Second-order bounds on the kinetic energy of cis-HBOH

HBOH is a chain H–B–O–H′ with dihedral angle τ (0° is cis), with z pointing from B to O and H in the yz plane on the +y side. It has B–H = 1.22 Å, B–O = 1.33 Å, O–H′ = 0.97 Å, ∠HBO = 126°, ∠H′OB = 116° and τ = 0°. Ĥ is the Coulomb Hamiltonian of 7 electrons (8 more are frozen) in 8 orbitals: 5a′² 1a″² 6a′² 7a′¹ of Hartree–Fock (ROHF) in cc-pVDZ, and the 4 virtual combinations closest to the STO-3G space. Its rounded integrals define a finite-basis problem, not the continuum one. Energies are in Eh, with totals counted from E(ROHF) = −100.691 Eh. The spin-averaged Fock levels are 5a′ −0.647 (55% on O), 1a″ −0.553 (87% on O), 6a′ −0.534 (37% on O), 7a′ −0.089 (92% on B), 2a″ 0.263 (88% on B), 8a′ 0.511 (56% on H′), 9a′ 0.630 (57% on B) and 10a′ 0.800 (59% on B). Percentages are uncertified weights of orbitals on atoms and, below, of vectors in excitations i → a of the ROHF determinant (only the largest are listed).

ψ is the lowest of 1204 ²A′ states (in Cs), and A is the kinetic energy, ½Σp² over the 7 active electrons (in Eh). Operators are projected on these states. Enclose ⟨A⟩ in ψ with a width quadratic in the error of the trial states φ: Ritz vectors in the Hartree–Fock determinant's Krylov spaces. A sharp floor under the second level may be used. Bounds are rounded outwards. Widths are taken from the printed bounds; other table entries, intermediate steps and diagnostics use unrounded values.

As exceptions, shares of the width and ratios quoted in the text come from the printed numbers. The bound s on the sine of φ's angle to ψ is rounded up.

The one-electron matrix of A has the rounded eigenvalues 0.68, 0.86, 1.03, 1.83, 2.22, 2.67, 3.12, 3.59. Filling the unrounded ones from either end with 4 up spins and 3 down spins gives A₋ = 6.9 ≤ A ≤ A₊ = 21. The second ²A′ level (88% 6a′ → 7a′), rounded down, is β = 0.289. A verified Cholesky factorization of Ĥ − β plus a rank-one term proves that only ψ lies below it (this step needs the whole matrix, and is not timed below). Let E and a be the means in φ, r = (Ĥ − E)φ, σ = ‖r‖ and f = (A − a)φ. By Temple and Eckart, the sine of φ's angle to ψ is at most s = σ/√(σ² + (β − E)²).

For x ⊥ φ, subtracting [Ĥ, |x⟩⟨φ| − |φ⟩⟨x|] from A leaves ⟨A⟩ unchanged since ψ is an eigenstate (the hypervirial theorem). In φ, the mean becomes a′ = a − 2⟨r, x⟩ and the spread ρ = ‖f − Kx‖, where K is Ĥ − E projected off φ. Splitting ψ along and across φ then puts ⟨A⟩ between a′ ∓ 2sρ + s²(A∓ − a′ ∓ 2σ‖x‖), and solving Kx ≈ f removes the term linear in s.

Krylov 6 has E = −0.0315 and σ = 0.01422, so s = 0.01422/√(0.01422² + 0.3205²) ≈ 0.0444. It has a = 11.0995, ‖f‖ = 1.419 and ⟨r, f⟩ = 0.00227. On f, K has mean 0.81144 and root mean square 0.88177, so the best multiple is x = (0.81144/0.88177²) f = 1.04 f, with ρ = 1.419×√(1 − (0.81144/0.88177)²) ≈ 0.555. With x minimizing ρ among m vectors f, Kf, …:
m | ms | ρ | ‖x‖ | a′ | 2sρ | lower | upper
0 | – | 1.42 | 0 | 11.0995 | 0.126 | 10.96 | 11.25
1 | 4 | 0.555 | 1.48 | 11.0947 | 0.0492 | 11.03 | 11.17
2 | 11 | 0.286 | 1.87 | 11.0921 | 0.0253 | 11.058 | 11.137
4 | 18 | 0.127 | 2.07 | 11.0898 | 0.0112 | 11.070 | 11.121
8 | 27 | 0.0139 | 2.16 | 11.0885 | 0.00124 | 11.078 | 11.110
16 | 38 | 0.000333 | 2.17 | 11.0884 | 2.95×10⁻⁵ | 11.080 | 11.109
32 | 54 | 1.11×10⁻⁷ | 2.17 | 11.0884 | 9.84×10⁻⁹ | 11.080 | 11.108

At m = 8 the bounds are 11.0885 − 0.00124 − 0.00196×(4.19 + 0.061) and 11.0885 + 0.00124 + 0.00196×(9.91 + 0.061). The two terms in ρ are then 7.8% of the width, against 87% at m = 0. The last x is 71% 1a″ → 2a″, 12% 6a′ → 9a′ and 4.8% 5a′ → 7a′, and its largest contribution to a′ − a is −0.014 (1a″ → 2a″).

Diagonalization gives 11.088473, from which these errors are counted. Each row uses the first m within 15% of its best width, and the last column divides its width by 0.0532, the distance from ROHF's 11.1417 to the uncertified true 11.0885 (A₋ or A₊ marks a bound no better than that):
φ | dimension | σ | s | error of a | of the last a′ | width at m = 0 | m used | lower | upper | relative width
ROHF | 1 | 0.217 | 0.600 | 0.053 | −0.054 | 8.9 | 2 | 8.7 | 15.5 | 130
Krylov 2 | 2 | 0.0738 | 0.227 | 0.078 | −0.0056 | 2.1 | 8 | 10.84 | 11.62 | 15
Krylov 4 | 4 | 0.0306 | 0.0953 | 0.046 | −0.00065 | 0.68 | 8 | 11.04 | 11.19 | 2.8
Krylov 6 | 6 | 0.0142 | 0.0444 | 0.011 | −8.1×10⁻⁵ | 0.29 | 8 | 11.078 | 11.110 | 0.60
Krylov 8 | 8 | 0.00508 | 0.0159 | 0.00029 | −1.5×10⁻⁵ | 0.095 | 16 | 11.0873 | 11.0910 | 0.070
Krylov 12 | 12 | 0.000716 | 0.00224 | −0.00032 | −1.3×10⁻⁸ | 0.014 | 16 | 11.088450 | 11.088524 | 0.0014

From Krylov 2 to Krylov 12, s falls 100-fold, the plain width 150-fold and the corrected one 11000-fold. The ROHF value, 11.1417001, is first excluded by Krylov 6, and Krylov 12 proves that correlation in this space lowers ⟨A⟩ by 0.053176 to 0.053251 Eh. Of the uncertified shift, −0.0532, changes of occupation (chiefly 5a′ −0.010, 1a″ −0.016, 6a′ −0.018, 2a″ +0.019 and 9a′ +0.016) supply 0.0247. The other −0.0779 is off-diagonal, A_pq times the density matrix, with its largest term from 1a″–2a″ (2×0.793×(−0.0531) ≈ −0.084).

Changing B–O from 1.33 Å, with new orbitals, Krylov 12 gives:
B–O | ROHF | range | s | m | ρ | a′ | lower | upper
1.20 Å | 11.167 | [6.9, 22] | 0.0024 | 16 | 0.00024 | 11.114079 | 11.114055 | 11.114138
1.60 Å | 11.424 | [7.1, 19.5] | 0.0060 | 16 | 0.00085 | 11.37099 | 11.37083 | 11.37129
1.80 Å | 12.206 | [7.4, 19.3] | 0.028 | 16 | 0.0036 | 12.1410 | 12.1371 | 12.1467
2.10 Å | 12.593 | [7.5, 18.7] | 0.072 | 16 | 0.0083 | 12.498 | 12.470 | 12.531

So ⟨A⟩ is lower at 1.33 Å than at any other value shown.